Two electrons in an oblate quantum dot

Two electrons in a trap with frequencies 1, 1 and 3 have the relative Hamiltonian H = p² + ¼[x² + y² + 9z²] + λ/r on ℝ³, in oscillator units, with λ = 20. E₁ ≤ E₂ ≤ … are its triplet levels that are even in z, with angular momentum 1 about that axis.

Bounds, including ρ, are rounded outwards (lower ones down, upper ones up). Gaps come from the printed numbers.

At λ = 0, the levels 3(i + ½) + (j + 1), with i even and j = 1, 3, …, begin with 3.5 at (0, 1), 5.5 at (0, 3), 7.5 at (0, 5), 9.5 at (0, 7), 9.5 at (2, 1), 11.5 at (0, 9), 11.5 at (2, 3), 13.5 at (0, 11), 13.5 at (2, 5) and 15.5 at (0, 13). The tangent 20/r ≥ 30/3.55 − 10r²/3.55³ takes 0.89408 off each squared trap frequency, leaving modes 2.8471 and 0.3255. So E₁ ≥ 10.525 from 8.4507 + 0.5 × 2.8471 + 2 × 0.3255 and E₂ ≥ 11.176 from 8.4507 + 0.5 × 2.8471 + 4 × 0.3255.

Trial functions are rᵏ Y(l, m = 1) exp(−0.425r²), with θ the angle from the z axis and |l| ≤ k ≤ D. H sends rᵏ to [l(l + 1) − k(k + 1)]rᵏ⁻² + λrᵏ⁻¹ + (1.7k + 2.55)rᵏ + (−0.4725 + 2 cos²θ)rᵏ⁺², and between l = 1, 3 and 5, cos²θ has diagonal 1/5, 7/15, 19/39 and couplings √(8/175) and √(40/693).

Levels rise with λ, and if Eₙ₊₁ ≥ ρ, a state with mean η < ρ and variance σ² proves Eₙ ≥ η − σ²/(ρ − η). So start from E₁₀ ≥ 15.5, and raise λ while the Ritz value of E₉ (D = 28) stays under that.
λ | Ritz values just below η | η − σ²/(ρ − η) | from here on
5 | 11.72, 13.30, 13.52, 15.17 | 15.38964 − 0.00116/(15.5 − 15.38964) | E₉ ≥ 15.379
5.5 | 11.64, 11.92, 13.48, 13.71 | 15.33157 − 0.00177/(15.379 − 15.33157) | E₈ ≥ 15.294
9.5 | 11.29, 13.07, 13.43, 14.85 | 15.1577 − 0.00020/(15.294 − 15.1577) | E₇ ≥ 15.156
10 | 9.68, 11.46, 13.24, 13.61 | 15.0139 − 0.00065/(15.156 − 15.0139) | E₆ ≥ 15.009
14 | 9.29, 11.04, 12.80, 14.56 | 14.9523 − (9.3×10⁻⁶)/(15.009 − 14.9523) | E₅ ≥ 14.952
15 | 9.61, 11.36, 13.12 | 14.8787 − 0.00024/(14.952 − 14.8787) | E₄ ≥ 14.875

At λ = 20, take ρ = 14.875. On the lowest three Ritz vectors, each negative eigenvalue μ of H − ρ against (H − ρ)² gives one of Lehmann's lower bounds ρ + 1/μ, from E₃ down. E₁'s gap is relative to its Coulomb shift 7.63.
D | functions | E₃ | E₂ | E₁ | σ² for E₁ | gap | time
4 | 6 | [11.12, 20.52] | ≤ 16.672 | ≤ 12.354 | 6.0 | – | 8 ms
6 | 12 | [11.53, 18.19] | [−3.49, 14.44] | ≤ 11.545 | 2.8 | – | 9 ms
8 | 20 | [12.14, 16.40] | [10.62, 13.51] | ≤ 11.253 | 1.2 | – | 10 ms
12 | 42 | [12.85, 14.96] | [11.11, 12.94] | ≤ 11.135 | 0.11 | – | 20 ms
16 | 72 | [12.93, 14.66] | [12.03, 12.87] | [11.1251, 11.1284] | 0.0047 | 0.043% | 40 ms
24 | 156 | [14.6126, 14.6195] | [12.865612, 12.865665] | [11.12818763, 11.12818839] | 2.8×10⁻⁶ | 1.0×10⁻⁵% | 90 ms
32 | 272 | [14.6194350, 14.6194405] | [12.865661176, 12.865661201] | [11.128188312, 11.128188314] | 7.7×10⁻¹⁰ | 2.6×10⁻⁸% | 0.23 s
For E₁ alone, ρ = 11.176 would have served too. E₁'s trial state has weights 0.5954, 0.2742, 0.0968, 0.0263, 0.0059, 0.0011, 0.0002 in l = 1, 3, 5, 7, 9, 11, 13, and under 0.0001 in each other l.